Bounds on the magnetization curve of the spin-1/2 Heisenberg antiferromagnet on the pendant-spin sodalite net, J = (1, 1/2)

Spins 1/2 sit on the infinite sodalite net with one extra site hanging from every site. Its 3D cell has twelve sites (A1 to A6, B1 to B6), and A4(0,0,−1) is A4 shifted by (0,0,−1) cells. Each cell's 18 bonds form two symmetry classes:
class 1, J₁ = 1: A1–A2, A1–A3, A1–A4(0,0,−1), A1–A6(0,1,0), A2–A3(−1,0,0), A2–A4, A2–A5(0,1,0), A3–A5(0,0,−1), A3–A6, A4–A5, A4–A6(−1,0,0), A5–A6 (making a connected net)
class 2, J₂ = 1/2: A1–B1, A2–B2, A3–B4, A4–B3, A5–B5, A6–B6 (to the pendant sites, making dimers)
H = Σ J Sᵢ·Sⱼ − h Σ Sᶻᵢ counts each bond once, with ħ = 1. Bound the ground-state energy per site e at every h ≥ 0, and the field h* at which all spins become polarized.

Decimal bounds and ranges are rounded outwards (lower ends down, upper ends up). Gaps and the trial energy's size come from the rounded bounds.

Let c₁, c₂ be the mean of ⟨S·S⟩ over each class, and m that of ⟨Sᶻ⟩, which by site letter is m = (1/2)m(A) + (1/2)m(B). Then e = c₁ + (1/4)c₂ − hm. A piece with total spin T has Tᶻ ≤ T, so any rising line under its levels, plotted against T, is an operator inequality in Tᶻ. Averaged over the piece's symmetry copies, it holds for these means in any state. S₁, S₂, … are a piece's spins as listed, and a sum of spins shares its letter with its quantum number.

The bond A1–A2 has levels −3/4, 1/4 at T = 0, 1, so c₁ ≥ max[−3/4, 2m(A) − 3/4].
The bond A1–B1 likewise gives c₂ ≥ max[−3/4, m(A) + m(B) − 3/4].
(a) On the four-arm star {A1, A2, A3, A4(0,0,−1), A6(0,1,0)}, K = S₂+S₃+S₄+S₅ and T = S₁+K give S₁·K = (1/2)T(T+1) − (1/2)K(K+1) − 3/8. Its lowest level for each T is −1, −3/2, 1 at T = 1/2, 3/2, 5/2, and Tᶻ averages to 5m(A). So
  4c₁ ≥ max[−3/2, (25/2)m(A) − 21/4].
(b) On the square {A1, A5(0,1,0), A2, A6(0,1,0)} (opposite corners first), K = S₁+S₂, L = S₃+S₄ and T = K+L give K·L = (1/2)T(T+1) − (1/2)L(L+1) − (1/2)K(K+1). Its lowest level for each T is −2, −1, 1 at T = 0, 1, 2, and Tᶻ averages to 4m(A). So
  4c₁ ≥ max[−2, 4m(A) − 2, 8m(A) − 3].
(c) On the five-arm star {A1, A2, A3, B1, A4(0,0,−1), A6(0,1,0)}, K = S₂+…+S₆ and T = S₁+K give S₁·K = (1/2)T(T+1) − (1/2)K(K+1) − 3/8. Its lowest level for each T is −3/4, −5/4, −7/4, 5/4 at T = 0, 1, 2, 3, and Tᶻ averages to 5m(A) + m(B). So
  4c₁ + c₂ ≥ max[−7/4, 15m(A) + 3m(B) − 31/4].

Minimizing e under these, with c₁ ≤ 1/4, c₂ ≤ 1/4, |m(A)| ≤ 1/2 and |m(B)| ≤ 1/2, gives a broken line:
h | optimal c₁, c₂ | optimal m(A), m(B) | e ≥
0 to 1/2 | −3/8, −1/4 | 1/8, 3/8 | −7/16 − (1/4)h
1/2 to 5/2 | −3/8, −1/8 | 1/8, 1/2 | −13/32 − (5/16)h
5/2 to 9/2 | −1/4, 0 | 1/4, 1/2 | −1/4 − (3/8)h
above 9/2 | 1/4, 1/4 | 1/2, 1/2 | 5/16 − (1/2)h
As e is concave in h, and its slope is at least −1/2, only the corners need proof, each by a positive combination of the inequalities:
  h = 0: e = (1/4)(4c₁ + c₂) ≥ −7/16
  h = 1/2: e = (1/4)(c₂ − m(A) − m(B)) + c₁ ≥ −3/16 − 3/8 = −9/16
  h = 5/2: e = (−m(B)) + (1/4)(c₂ − m(A) − m(B)) + (c₁ − m(A)) ≥ −1/2 − 3/16 − 1/2 = −19/16
  h = 9/2: e = 2(−m(B)) + (c₁ − 2m(A)) + (1/4)(c₂ − m(A) − m(B)) ≥ −1 − 3/4 − 3/16 = −31/16

Trial states give upper bounds. In the cone state the spins have azimuth 0° at A1, 180° at A2, 180° at A3, 0° at A4, 180° at A5, 0° at A6, 180° at B1, 0° at B2, 180° at B3, 0° at B4, 0° at B5, 180° at B6, advancing by 180°, 180° and 180° per cell along the axes, and one polar angle θ. So e ≤ −(5/16) sin²θ + (5/16) cos²θ − (1/2)h cos θ, which is least at cos θ = (2/5)h, up to 1.
State 1 has A1 and A5 down and the rest up: c₁ = −1/12, c₂ = 1/12 and m = 1/3, so e ≤ −1/16 − (1/3)h.
State 2 has all spins up: c₁ = 1/4, c₂ = 1/4 and m = 1/2, so e ≤ 5/16 − (1/2)h.

The pieces are added one at a time below. Gaps are relative to 0.312, the size of the trial energy at h = 0. The last column is what the inequalities allow once e is at most the trial energy, before that is rounded.
h | e ≥ from bonds | with (a) | with (b) | with (c) | e ≤ | gap | m over its saturated value
0 | −0.938 | −0.563 | −0.563 | −0.438 | −0.312 (cone) | 40% | ≤ 0.70
1 | −1.063 | −0.735 | −0.719 | −0.719 | −0.412 (cone) | 98% | ≤ 0.88
2 | −1.313 | −1.079 | −1.032 | −1.032 | −0.729 (state 1) | 97% | 0.29 to 0.97
3 | −1.563 | −1.422 | −1.375 | −1.375 | −1.187 (state 2) | 60% | 0.50 to 1.00
4 | −1.813 | −1.766 | −1.750 | −1.750 | −1.687 (state 2) | 20% | 0.66 to 1.00

Above h = 9/2 the lower bound equals the polarized state's energy, so h* ≤ 9/2. The cone is lower than that state up to h = 5/2. Small tilts εu, with u = 1, −1, −1, 1, −1, 1, 0, 0, 0, 0, 0, 0 on A1, A2, A3, A4, A5, A6, B1, B2, B3, B4, B5, B6 and reversed with each step along the first, second or third axis, do better. As Σ(uᵢ − uⱼ)² is 48 and 6 by class, they change a cell's energy by ε²/2 times hΣSᵢuᵢ² − ΣJSᵢSⱼ(uᵢ − uⱼ)² = 3h − 51/4, which is negative for h < 17/4. So 4.250 ≤ h* ≤ 4.500.